Exact dimer ground states of a spin-(1, 1, ½, ½) chain with two dimers per cell

Each cell n ∈ ℤ has spins aₙ, bₙ, cₙ and dₙ of lengths 1, 1, ½ and ½ (ħ = 1), in that order. With Tₙ = aₙ + bₙ and Uₙ = cₙ + dₙ,

H = D + λV, D = Σₙ [0.5 Tₙ² + 0.5 Uₙ²], V = Σₙ [dₙ·Tₙ + dₙ·Uₙ₊₁ + aₙ·Uₙ + bₙ·Uₙ].

Singlets on these dimers have energy 0. Bracket the range −λ₋ ≤ λ ≤ λ₊ in which no state is lower.

Bounds are rounded outwards (lower ones down, upper ones up), but values after ≈ are rounded to the nearest. Percentages come from the printed bounds.

If C is a spin, or a sum of spins, outside a dimer of total spin T, and has length at most ℓ, then −r T²/2 ≤ C·T ≤ ℓ T²/2, with r = 1 for ℓ = ½ and ℓ + 1 otherwise, the triplet being the worst case. H ≥ 0 as long as each dimer's term in D pays for its terms in λV.

For λ > 0, the terms of V, grouped by dimer, obey dₙ·Tₙ ≥ −Tₙ²/2 and (dₙ₋₁ + aₙ + bₙ)·Uₙ ≥ −(7/2) Uₙ²/2, so λ₊ ≥ 2/7. H is also the sum of the translates of

0.5 T₂² + 0.5 U₂² + λ[d₂·T₂ + d₁·U₂ + a₂·U₂ + b₂·U₂],

which on d₁…d₂ first turns negative at |λ| = 0.58199 for total spin ½, 0.8079 for 3/2 and 1.7463 for 5/2 (and no sooner for any other), so λ₊ ≥ 0.581.

Any state with ⟨λV⟩ < 0 wins once |λ| > ⟨D⟩/|⟨V⟩|. Trial states that gained little or nothing are left out. As a product state that repeats every cell, couple a₁ with c₁ to total spin ½, pointing up, so that ⟨a₁·c₁⟩ = −1, ⟨aᶻ₁⟩ = 2/3 and ⟨cᶻ₁⟩ = −1/6; likewise b₁ with d₁, pointing down. Per cell this has ⟨D⟩ = 41/18 and ⟨V⟩ = −8/3, so λ₊ ≤ 41/48 ≈ 0.8542. The best state of a finite run, with singlets elsewhere, gives λ₊ ≤ 2/3 on a₁…d₁ (total spin 0), 0.6270 on c₁…d₂ (0) and 0.6250 on c₁…d₃ (0). Sharing each term among its copies in a cluster, equally or optimally, gives these lower bounds on λ₊:

best cluster tried of each length | equal shares | optimized | short of 0.625 by | time
d₁…d₂ | 0.5819 | 0.5819 | 6.9% | 0.03 s
d₁…a₃ | 0.5819 | 0.5819 | 6.9% | 0.04 s
c₁…a₃ | 0.464 | 0.5819 | 6.9% | 0.06 s
a₁…d₂ | 0.542 | 0.606 | 3.0% | 0.2 s
d₁…d₃ | 0.5819 | 0.6222 | 0.45% | 0.8 s
d₁…a₄ | 0.5819 | 0.6222 | 0.45% | 7 s

So 0.6222 ≤ λ₊ ≤ 0.625. The lower bound comes from the row d₁…d₃, and the upper from the finite run c₁…d₃, by separate certificates that are not printed.

For λ < 0, the terms of −V, grouped by dimer, obey −dₙ·Tₙ ≥ −(1/2) Tₙ²/2 and −(dₙ₋₁ + aₙ + bₙ)·Uₙ ≥ −(5/2) Uₙ²/2, so λ₋ ≥ 2/5. H is also the sum of the translates of

0.5 T₂² + 0.5 U₂² + λ[d₂·T₂ + d₁·U₂ + a₂·U₂ + b₂·U₂],

which on d₁…d₂ first turns negative at |λ| = 4.5820 for total spin ½, 2.0000 for 3/2, 1.0000 for 5/2 and 1.1429 for 7/2, so λ₋ ≥ 1.

As a product state that repeats every cell, point a₁, b₁, c₁, d₁ up. Per cell this has ⟨D⟩ = 4 and ⟨V⟩ = 7/2, so λ₋ ≤ 8/7 ≈ 1.1429. Finite runs give λ₋ ≤ 1.1276 on c₁…d₂ (total spin 2) and 1.0642 on c₁…d₃ (4). Matrix-product states of bond dimension χ give λ₋ ≤ 2.0001/1.9999 ≤ 1.0002 (χ = 2). Optimally weighted clusters of up to 5 spins add nothing visible to 1. So 1 ≤ λ₋ ≤ 1.0002. The upper bound comes from the state with χ = 2, by a separate certificate that is not printed.